Delsarte–Yudin bounds for 56 particles on the sphere S² with the logarithmic repulsion −ln r

N = 56 classical particles lie on the unit sphere in ℝ³, and r is the chord between two. The energy E sums −ln r over all 1540 pairs, and E₀ is its minimum.

Bounds are rounded outwards (lower ones down, upper ones up). Gaps come from the printed bounds, and shares of the gap are rounded so that they add up.

With t = x·y = 1 − r²/2, a pair has f(t) = −½ ln(2 − 2t). The zonal polynomials of S² are P₁ = t, P₂ = (3t² − 1)/2, P₃ = (5t³ − 3t)/2, P₄ = (35t⁴ − 30t² + 3)/8, P₅ = (63t⁵ − 70t³ + 15t)/8, P₆ = (231t⁶ − 315t⁴ + 105t² − 5)/16, P₇ = (429t⁷ − 693t⁵ + 315t³ − 35t)/16, … By the addition theorem, each structure factor S_k = 1 + (1/28) Σ_pairs P_k(t) is a sum of squares. For h = Σ c_k P_k,
E = 1568 c₀ − 28 h(1) + Σ_pairs (f − h) + 28 Σ_(k≥1) c_k S_k,
so E₀ ≥ 1568 c₀ − 28 h(1) if h ≤ f and c₁, c₂, … ≥ 0.

Where should h touch f? The uniform moments are ⟨t^j⟩ = 0, 1/3, 0, 1/5, 0, 1/7, 0, 1/9, 0, … If S₁ to S_m vanished, a particle's 55 partners would have Σ t^j = 56⟨t^j⟩ − 1 = −1, 53/3, −1, 51/5, −1, 7, −1, 47/9, −1, … up to j = m. Rule m, the Gauss or Radau quadrature for these sums, puts w partners at each root t of a polynomial. As f's derivatives are nonnegative, its Hermite interpolant there is an h ≤ f. Each has c_k ≥ 0, and proves E₀ ≥ 28 Σ w f. The last column is the rule's own 1 + Σ w P_(m+1)(t), which no real configuration can make negative. The table skips some m, and its entries are calculated from the unrounded t and w.
m | polynomial | t (w) | f(t) | lower bound | S_(m+1)
1 | 55t + 1 | −0.018 (55) | −0.3556 | −548 | −26
2 | (t + 1)(81t − 25) | −1 (13.74), 0.309 (41.26) | −0.6931, −0.1620 | −453.8 | −29
3 | 78t² + 3t − 25 | −0.586 (27.45), 0.547 (27.55) | −0.5771, 0.04962 | −405.3 | −20
4 | (t + 1)(125t² − 44t − 25) | −1 (6.09), −0.305 (28.11), 0.657 (20.8) | −0.6931, −0.4795, 0.1879 | −386.3 | −21
6 | (t + 1)(385t³ − 135t² − 165t + 27) | −1 (3.41), −0.586 (17.97), 0.153 (21.24), 0.783 (12.37) | −0.6931, −0.5771, −0.2636, 0.4184 | −368.56 | −16
7 | 350t⁴ + 35t³ − 285t² − 15t + 27 | −0.865 (9.47), −0.358 (17.77), 0.305 (17.82), 0.818 (9.93) | −0.6582, −0.4995, −0.1650, 0.5061 | −364.77 | −13
9 | 1953t⁵ + 315t⁴ − 2030t³ − 210t² + 405t + 15 | −0.910 (6.38), −0.556 (12.91), −0.037 (15.38), 0.486 (13.1), 0.855 (7.23) | −0.6701, −0.5675, −0.3645, −0.01429, 0.6197 | −361.63 | −9.6
11 | 330t⁶ + 99t⁵ − 405t⁴ − 90t³ + 120t² + 15t − 5 | −0.937 (4.47), −0.684 (9.43), −0.288 (12.32), 0.164 (12.53), 0.576 (10.19), 0.870 (6.06) | −0.6772, −0.6072, −0.4732, −0.2572, 0.08247, 0.6730 | −360.785 | −4.8
12 | (t + 1)(429t⁶ − 495t⁴ + 135t² − 5) | −1 (1), −0.872 (5.9), −0.592 (9.55), −0.209 (11.55), 0.209 (11.55), 0.592 (9.55), 0.872 (5.9) | −0.6931, −0.6600, −0.5790, −0.4416, −0.2292, 0.1013, 0.6803 | −360.708 | 0
The rule for m = 13 is the same. Rule 12 has S₁₄ = 15, S₁₅ = 0, S₁₆ = −3.8, S₁₇ = 0, S₁₈ = 0.24.

For an explicit h of degree 6, round the nodes to −1, −0.6, −0.6, 0.2, 0.2, 0.8, 0.8 (doubled where h is tangent). Calculated unrounded and shown to 5 decimals, f's divided differences are
order 0: −0.69315, −0.58158, −0.58158, −0.235, −0.235, 0.45815, 0.45815
order 1: 0.27893, 0.3125, 0.43322, 0.625, 1.15525, 2.5
order 2: 0.08393, 0.1509, 0.23973, 0.88374, 2.24126
order 3: 0.05581, 0.11104, 0.46001, 2.26253
order 4: 0.04603, 0.24926, 1.28751
order 5: 0.11291, 0.74161
order 6: 0.34928
h = −0.69315 + 0.27893(t + 1) + 0.08393(t + 1)(t + 0.6) + 0.05581(t + 1)(t + 0.6)² + 0.04603(t + 1)(t + 0.6)²(t − 0.2) + 0.11291(t + 1)(t + 0.6)²(t − 0.2)² + 0.34928(t + 1)(t + 0.6)²(t − 0.2)²(t − 0.8)
= −0.34948 + 0.5211t + 0.25906t² − 0.0335t³ − 0.00222t⁴ + 0.46219t⁵ + 0.34928t⁶
= −0.21368 + 0.69908 P₁ + 0.33776 P₂ + 0.19202 P₃ + 0.10836 P₄ + 0.05869 P₅ + 0.02419 P₆.
Here f − h = (t + 1)(t + 0.6)²(t − 0.2)²(t − 0.8)² f⁽⁷⁾(ξ)/5040 ≥ 0, h(1) = 1.20642 and E₀ ≥ −368.9.

Rule 12 violates S₁₆ ≥ 0. Linear programs go further, with h ≤ f proved in interval arithmetic.
degree | k > 12 held at S_k ≈ 0 | nearest shells t (w) with w ≥ 0.01, uncertified | lower bound | next S_k ≤ −0.002 (k ≤ 34) | seconds
16 | 16 | 0.222 (11.02), 0.594 (9.42), 0.872 (5.88) | −360.700 | S₁₇ = −3.2 | 0.06
17 | 15, 16, 17 | 0.238 (10.04), 0.596 (9.29), 0.872 (5.86) | −360.696 | S₁₈ = −4.8 | 0.05
18 | 15, 16, 17, 18 | 0.297 (6.21), 0.601 (8.97), 0.872 (5.83) | −360.687 | S₁₉ = −4.6 | 0.06
19 | 15, 16, 17, 18, 19 | 0.382 (3.64), 0.608 (8.43), 0.873 (5.8) | −360.679 | S₂₀ = −4.6 | 0.06
34 | 15, 16, 17, 18, 19, 20, 21, 22, 23, 26, 27, 30, 32, 34 | 0.524 (4.95), 0.636 (5.29), 0.873 (5.73) | −360.665 | – | 0.1

The best of 1000 numerical descents has, numerically, the point group C2, 28 kinds of site and the Delaunay coordinations 5 (×12), 6 (×44), with t from −1 to 0.895. Its verified energy gives −360.665 ≤ E₀ ≤ −360.545. Random positions average −297.45, so the correlation energy (the amount that the upper bound saves) is 63.10. Relative to the correlation energy, the gap is 297% at degree 1, 148% at 2, 71% at 3, 41% at 4, 13% at 6, 6.7% at 7, 1.7% at 9, 0.38% at 11, 0.26% at 12, 0.25% at 16, 0.24% at 17, 0.23% at 18, 0.21% at 19 and 0.19% at 34.

Of the remaining gap of 0.120, Σ (f − h) supplies 43.7% (all shares are uncertified, and from unrounded values). Here the trial's pairs are assigned to the relaxed optimum's nearest shell in t, for the first 7 of 14:
r | partners, relaxed | partners, trial | share of gap
0.503 | 5.73 | 5.86 | 39.6%
0.853 | 5.29 | 4.86 | 3.4%
0.975 | 4.95 | 5.79 | 0.5%
1.246 | 8.81 | 7.89 | 0.2%
1.389 | 3.87 | 4.75 | under 0.1%
1.559 | 6.73 | 4.5 | under 0.1%
1.604 | 2.98 | 4.86 | under 0.1%
The S_k supply 56.3%, with 27.2% from those that the next table leaves out. Forbidding P_k at degree 34 adds the last column to the relative gap. A 0 means zero within the solvers' tolerance.
k | c_k | relaxed S_k | trial S_k | share of gap | loss
1 | 0.723 | 0 | 0 | 0% | 888%
2 | 0.373 | 0 | 6.2×10⁻⁶ | 0.1% | 252%
10 | 0.00731 | 0 | 0.044 | 7.5% | 1.3%
11 | 0.00294 | 0 | 0.049 | 3.4% | 0.53%
12 | 0.000767 | 0 | 0.22 | 4.0% | 0.077%
13 | 0 | 3.0 | 5.1 | 0% | 0
14 | 0 | 8.8 | 4.4 | 0% | 0
15 | 0.000293 | 0 | 0.95 | 6.6% | 0.018%
16 | 0.000580 | 0 | 0.55 | 7.5% | 0.033%

No slack term can exceed the gap, so a ground state has every r ≥ 0.26 (by interval bounds on the last f − h; the trial's least is 0.459) and S₁ ≤ 0.120/(28c₁) ≤ 0.0060, or |Σx| ≤ 0.58.